Order of two Bloch levels at Z in a tetragonal lattice with space group P422

A particle in the infinite continuum has H = −∇² + V, with

V = 0.3 C₁ + 0.3 C₂ + 0.2 C₃
C₁ = cos z
C₂ = cos x + cos y
C₃ = sin 2x sin y sin z − sin x sin 2y sin z

The coordinates are the phases bᵢ·r of the cell's reciprocal basis, so ∇² = ∂x² + ∂y² + 0.75∂z², with energies in units of ħ²b₁²/2m. Reciprocal vectors G = (h, j, l) have integer entries, and |G|² = h² + j² + 0.75l².

At Bloch vector k = (0, 0, 1/2), sector A is even under (x, y, z) → (−y, −x, −z) and (y, −x, z). Sector B is odd under (−x, y, −z) and (−y, −x, −z). Bound their lowest levels, E_A and E_B, and Δ = E_B − E_A.

Bounds are rounded outwards (lower ones down, upper ones up). Percentages, and bounds on Δ for this V, come from the printed numbers.

Term by term V ≥ −(0.3×1 + 0.3×2 + 0.2×2) = −1.3, and subdividing the cell proves V ≥ v = −0.901.

Sector A has symmetrized waves of kinetic energy 0.1875, 1.1875, 1.6875, …, of which ten are needed.

function | kinetic energy t | mean square
f₁ = cos(z/2) | 0.1875 | 1/2
f₂ = cos x cos(z/2) + cos y cos(z/2) | 1.1875 | 1/2
f₃ = cos(3z/2) | 1.6875 | 1/2
f₄ = cos x cos y cos(z/2) | 2.1875 | 1/8
f₅ = cos x cos(3z/2) + cos y cos(3z/2) | 2.6875 | 1/2
f₆ = cos 2x cos(z/2) + cos 2y cos(z/2) | 4.1875 | 1/2
f₇ = sin 2x sin y sin(z/2) − sin x sin 2y sin(z/2) | 5.1875 | 1/4
f₈ = sin 2x sin y sin(3z/2) − sin x sin 2y sin(3z/2) | 6.6875 | 1/4
f₉ = sin 3x sin y sin(z/2) − sin x sin 3y sin(z/2) | 10.1875 | 1/4
f₁₀ = sin 3x sin y sin(3z/2) − sin x sin 3y sin(3z/2) | 11.6875 | 1/4

C₁f₁ = (1/2) f₁ + (1/2) f₃
C₂f₁ = f₂
C₃f₁ = (1/2) f₇ + (1/2) f₈
Vf₁ = 0.15 f₁ + 0.3 f₂ + 0.15 f₃ + 0.1 f₇ + 0.1 f₈
C₁f₂ = (1/2) f₂ + (1/2) f₅
C₂f₂ = f₁ + 2 f₄ + (1/2) f₆
C₃f₂ = (1/4) f₉ + (1/4) f₁₀
Vf₂ = 0.3 f₁ + 0.15 f₂ + 0.6 f₄ + 0.15 f₅ + 0.15 f₆ + 0.05 f₉ + 0.05 f₁₀

So f₁ has energy θ = 0.1875 + 0.15 = 0.3375, and squared couplings (after normalization) w₂ = 0.3² = 0.09, w₃ = 0.15² = 0.0225, w₇ = 0.1²/2 = 0.005 and w₈ = 0.1²/2 = 0.005. Orthogonal to f₁ and f₂, H ≥ t + v ≥ 1.6875 − 0.901 = 0.7865. So E = 0.208 is a lower bound if the Schur complement of H − E on f₁ and f₂ is nonnegative. Each other function lowers that by at most the product of its couplings over t + v − E, which leaves 1/2 × [[a, b], [b, c]], with
a = 0.1295 − 0.0225/0.5785 − 0.005/4.0785 − 0.005/5.5785 ≥ 0.0884
c = 1.1295 − 0.09/1.0785 − 0.0225/1.5785 − 0.0225/3.0785 − 0.00125/9.0785 − 0.00125/10.5785 ≥ 1.0242
b = 0.3
As a > 0 and ac ≥ b², E_A ≥ 0.208. From above, f₁ + u f₂ has energy (0.3375 + 0.6 u + 1.3375 u²)/(1 + u²), and u = −0.28 gives E_A ≤ 0.255.

Sector B starts at t = 0.1875, 1.1875, 1.6875, …, of which ten are needed.

function | t | mean square
g₁ = sin(z/2) | 0.1875 | 1/2
g₂ = cos x sin(z/2) + cos y sin(z/2) | 1.1875 | 1/2
g₃ = sin(3z/2) | 1.6875 | 1/2
g₄ = cos x cos y sin(z/2) | 2.1875 | 1/8
g₅ = cos x sin(3z/2) + cos y sin(3z/2) | 2.6875 | 1/2
g₆ = cos 2x sin(z/2) + cos 2y sin(z/2) | 4.1875 | 1/2
g₇ = sin 2x sin y cos(z/2) − sin x sin 2y cos(z/2) | 5.1875 | 1/4
g₈ = sin 2x sin y cos(3z/2) − sin x sin 2y cos(3z/2) | 6.6875 | 1/4
g₉ = sin 3x sin y cos(z/2) − sin x sin 3y cos(z/2) | 10.1875 | 1/4
g₁₀ = sin 3x sin y cos(3z/2) − sin x sin 3y cos(3z/2) | 11.6875 | 1/4

C₁g₁ = −(1/2) g₁ + (1/2) g₃
C₂g₁ = g₂
C₃g₁ = (1/2) g₇ − (1/2) g₈
Vg₁ = −0.15 g₁ + 0.3 g₂ + 0.15 g₃ + 0.1 g₇ − 0.1 g₈
C₁g₂ = −(1/2) g₂ + (1/2) g₅
C₂g₂ = g₁ + 2 g₄ + (1/2) g₆
C₃g₂ = (1/4) g₉ − (1/4) g₁₀
Vg₂ = 0.3 g₁ − 0.15 g₂ + 0.6 g₄ + 0.15 g₅ + 0.15 g₆ + 0.05 g₉ − 0.05 g₁₀

Here θ = 0.1875 − 0.15 = 0.0375, and w₂ = 0.3² = 0.09, w₃ = 0.15² = 0.0225, w₇ = 0.1²/2 = 0.005 and w₈ = 0.1²/2 = 0.005. Keeping g₁ and g₂, with E = −0.078 below 1.6875 − 0.901:
a = 0.1155 − 0.0225/0.8645 − 0.005/4.3645 − 0.005/5.8645 ≥ 0.0874
c = 1.1155 − 0.09/1.3645 − 0.0225/1.8645 − 0.0225/3.3645 − 0.00125/9.3645 − 0.00125/10.8645 ≥ 1.0305
b = 0.3
As a > 0 and ac ≥ b², E_B ≥ −0.078. From above, g₁ + u g₂ has energy (0.0375 + 0.6 u + 1.0375 u²)/(1 + u²), and u = −0.28 gives E_B ≤ −0.045.

So far −0.333 ≤ Δ ≤ −0.253, which already puts B lower. Now let P project on a sector's n functions of least kinetic energy, listed above or not. Ritz's upper bound ignores the rest. Schur's lower bound keeps the couplings to them, but lowers V to −0.901 among them. Aronszajn's lowers W = V + 0.901 ≥ 0 to WP(PWP)⁻¹PW, and also bounds the second level, which Temple's inequality needs.

sector | n | Ritz (upper) | Schur | Aronszajn | Temple | (upper − best lower)/splitting | time
A | 1 | 0.34 | −0.01 | 0.04 | −0.17 | 101% | 4 ms
A | 3 | 0.240 | 0.227 | 0.228 | 0.213 | 4.0% | 4 ms
A | 7 | 0.2344 | 0.2321 | 0.2321 | 0.2247 | 0.78% | 4 ms
A | 16 | 0.232524 | 0.232482 | 0.232483 | 0.232172 | 0.014% | 5 ms
A | 36 | 0.23248688 | 0.23248641 | 0.23248642 | 0.23248044 | 0.00016% | 8 ms
B | 1 | 0.04 | −0.19 | −0.15 | −0.22 | 64% | 5 ms
B | 3 | −0.0575 | −0.0672 | −0.0660 | −0.0785 | 2.9% | 4 ms
B | 7 | −0.0627 | −0.0644 | −0.0644 | −0.0706 | 0.57% | 5 ms
B | 16 | −0.064122 | −0.064154 | −0.064153 | −0.064400 | 0.010% | 6 ms
B | 36 | −0.06415038 | −0.06415075 | −0.06415075 | −0.06415549 | 0.00012% | 8 ms

Hence −0.29663763 ≤ Δ ≤ −0.29663680, and B is lower. Among all the levels at this k (uncertified), E_A is band 2 and E_B is band 1.

First-order perturbation theory gives Δ = −0.3. Second order gives 0.3375 − 0.09/1 − 0.0225/1.5 − 0.005/5 − 0.005/6.5 ≈ 0.23073 for A, which is provably too low, by about 0.59% of |Δ|. For B it gives 0.0375 − 0.09/1 − 0.0225/1.5 − 0.005/5 − 0.005/6.5 ≈ −0.06927, which is provably too low, by about 1.7% of |Δ|.

By Hellmann–Feynman, ⟨C⟩ is a level's slope in that term's amplitude. The means in the converged states are uncertified, and the last column is proved.

term | mean in f₁ | in state A | in g₁ | in state B | Δ without the term
C₁ | 1/2 | 0.38 | −1/2 | −0.59 | [−0.000001, 0.000001]
C₂ | 0 | −0.56 | 0 | −0.56 | [−0.297, −0.296]
C₃ | 0 | −0.02 | 0 | −0.01 | [−0.298, −0.297]